The vertical singlet–triplet gap of picolinic acid, by partitioning

Picolinic acid, C₆H₅NO₂, has the SMILES OC(=O)c1ccccn1, whose order numbers its heavy atoms. It is held planar, with these (y, z) in Å: O1 (1.19, 2.69), C2 (−0.02, 2.09), O3 (−1.07, 2.71), C4 (0.05, 0.59), C5 (−1.16, −0.12), C6 (−1.10, −1.51), C7 (0.15, −2.13), C8 (1.29, −1.33), N9 (1.26, 0.01), H on O1 (1.00, 3.65). The other hydrogens lie on the outer bisectors, with C–H = 1.09 Å. Ĥ is the Coulomb Hamiltonian of 8 of its 10 valence π electrons (56 electrons in all are frozen) in 8 orbitals: π₂² π₃² π₄² π₅² of Hartree–Fock (RHF) in 6-31G, and the 4 virtual π combinations closest to the STO-3G space. Its rounded integrals define a finite-basis problem, not the continuum one. Energies are in mEh, with totals counted from E(RHF) = −434.110 Eh. The Fock levels are π₂ −557 (22% on N9), π₃ −484 (48% on O3), π₄ −399 (37% on C6), π₅ −369, π₆ 133 (20% on C2), π₇ 190 (31% on C8), π₈ 277 (36% on C2) and π₉ 429 (19% on C4). Percentages are uncertified weights of orbitals on atoms and, below, of vectors in excitations i → a of the RHF determinant (only the largest are listed). The active orbitals are then relaxed to minimize the mean energy of the two states below (CASSCF), and keep their names.

Bound G = E(triplet) − E(singlet) between the lowest states of each spin in these orbitals (labels in Cs), from growing sets of perturbatively selected configurations. Bounds are rounded outwards. Widths are taken from the printed bounds; other table entries, intermediate steps and diagnostics use unrounded values.

As an exception, the bounds on G come from the printed bounds on the two energies. The Ritz bound U is rounded up.

Each set starts from the heaviest configuration in its spin's lowest state, as found by an untimed diagonalization. The kept configurations give a Ritz bound U, with residual r. Replacing Ĥ's block among the others by anything smaller gives a lower bound, as a small Schur complement. Two choices are a flat floor q, and a scaled diagonal U + κ(D − U), with D each configuration's mean energy. The best q and κ are found from that whole block, and proved by Cholesky factorizations. For small r, the scaled bound is usually about U − e₂/κ, where e₂ = Σr²/(D − U) is the second-order correction.

The singlet (1764 ¹A′ states) starts from RHF's occupations. Its largest second-order terms are 10.4 (π₄ π₅ → π₆ π₇), 7.34 (π₄² → π₇²) and 5.92 (π₅² → π₇²). With a residual norm of 263.55 and q = 93, the flat bound is 47.64 − √(45.36² + 263.55²) ≈ −219.8.
kept | ms | U | ‖r‖ | q | flat bound | e₂ | κ | scaled bound | state that limits κ
1 | 1400 | 2.3 | 264 | 93 | −219.8 | 80.0 | 0.17 | −195.2 | 18% π₅ → π₇
6 | 1800 | −20.3 | 234 | 94 | −205.9 | 53.4 | 0.20 | −173.5 | 17% π₅ → π₇
28 | 2900 | −59.9 | 172 | 103 | −190.5 | 25.2 | 0.27 | −145.1 | 16% π₅ → π₇
107 | 1500 | −85.1 | 100 | 245 | −122.8 | 6.05 | 0.48 | −99.3 | 6.4% π₃ π₄ → π₆ π₉
312 | 1300 | −90.9 | 59.4 | 392 | −100.1 | 1.86 | 0.52 | −95.0 | 3.0% π₂² π₃ → π₆² π₇
794 | 2500 | −92.90 | 24.5 | 447 | −94.23 | 0.277 | 0.63 | −93.38 | 4.4% π₂² π₃ → π₇ π₈ π₉
With 312 kept, the scaled bound is 1.8 under the uncertified −93.217, and the flat one 6.9. Plain U − e₂ is no bound: with 1 kept it gives −77.7, above that −93.217.

The triplet (2352 ³A′ states) starts from π₅ → π₆. Left outside is a state that is 39% π₄ → π₇, too low for a useful κ. With a residual norm of 256.47 and q = 69, the flat bound is 138.79 − √(69.79² + 256.47²) ≈ −127.1.
kept | ms | U | ‖r‖ | q | flat bound | e₂ | κ | scaled bound | state that limits κ
1 | 1500 | 208.6 | 256 | 69 | −127.1 | – | – | – | 39% π₄ → π₇
9 | 4200 | 158.9 | 259 | 179 | −108.3 | 88.5 | 0.05 | −98.6 | 23% π₂ → π₆
33 | 4200 | 107.8 | 211 | 205 | −82.5 | 45.1 | 0.19 | −45.1 | 30% π₂ → π₇
133 | 3800 | 73.3 | 157 | 241 | −53.0 | 19.5 | 0.37 | 14.8 | 39% π₃ → π₆
404 | 3500 | 54.4 | 92.9 | 266 | −5.4 | 5.47 | 0.49 | 41.5 | 33% π₃ → π₆
1058 | 5300 | 48.7 | 41.1 | 806 | 46.1 | 0.869 | 0.62 | 47.1 | 5.5% π₃ π₄ π₅² → π₆ π₇² π₈
With 404 kept, the scaled bound is 6.2 under the uncertified 47.702, and the flat one 53. Plain U − e₂ is no bound: with 9 kept it gives 70.4, above that 47.702. Ignoring the signs outside the kept 404, as Gershgorin's discs do, would cut κ from 0.49 to −1.18.

Row by row, with the better lower bound, G lies in [−129.4, 403.8], [−78.3, 332.4], [14.8, 252.9], [99.9, 172.6], [132.4, 149.4] and [140.00, 142.08]. The last is [3.809, 3.867] eV, with a width of 1.5% of the uncertified |G| = 140.9 mEh. In this space the singlet is lower, as row 3 is the first to show.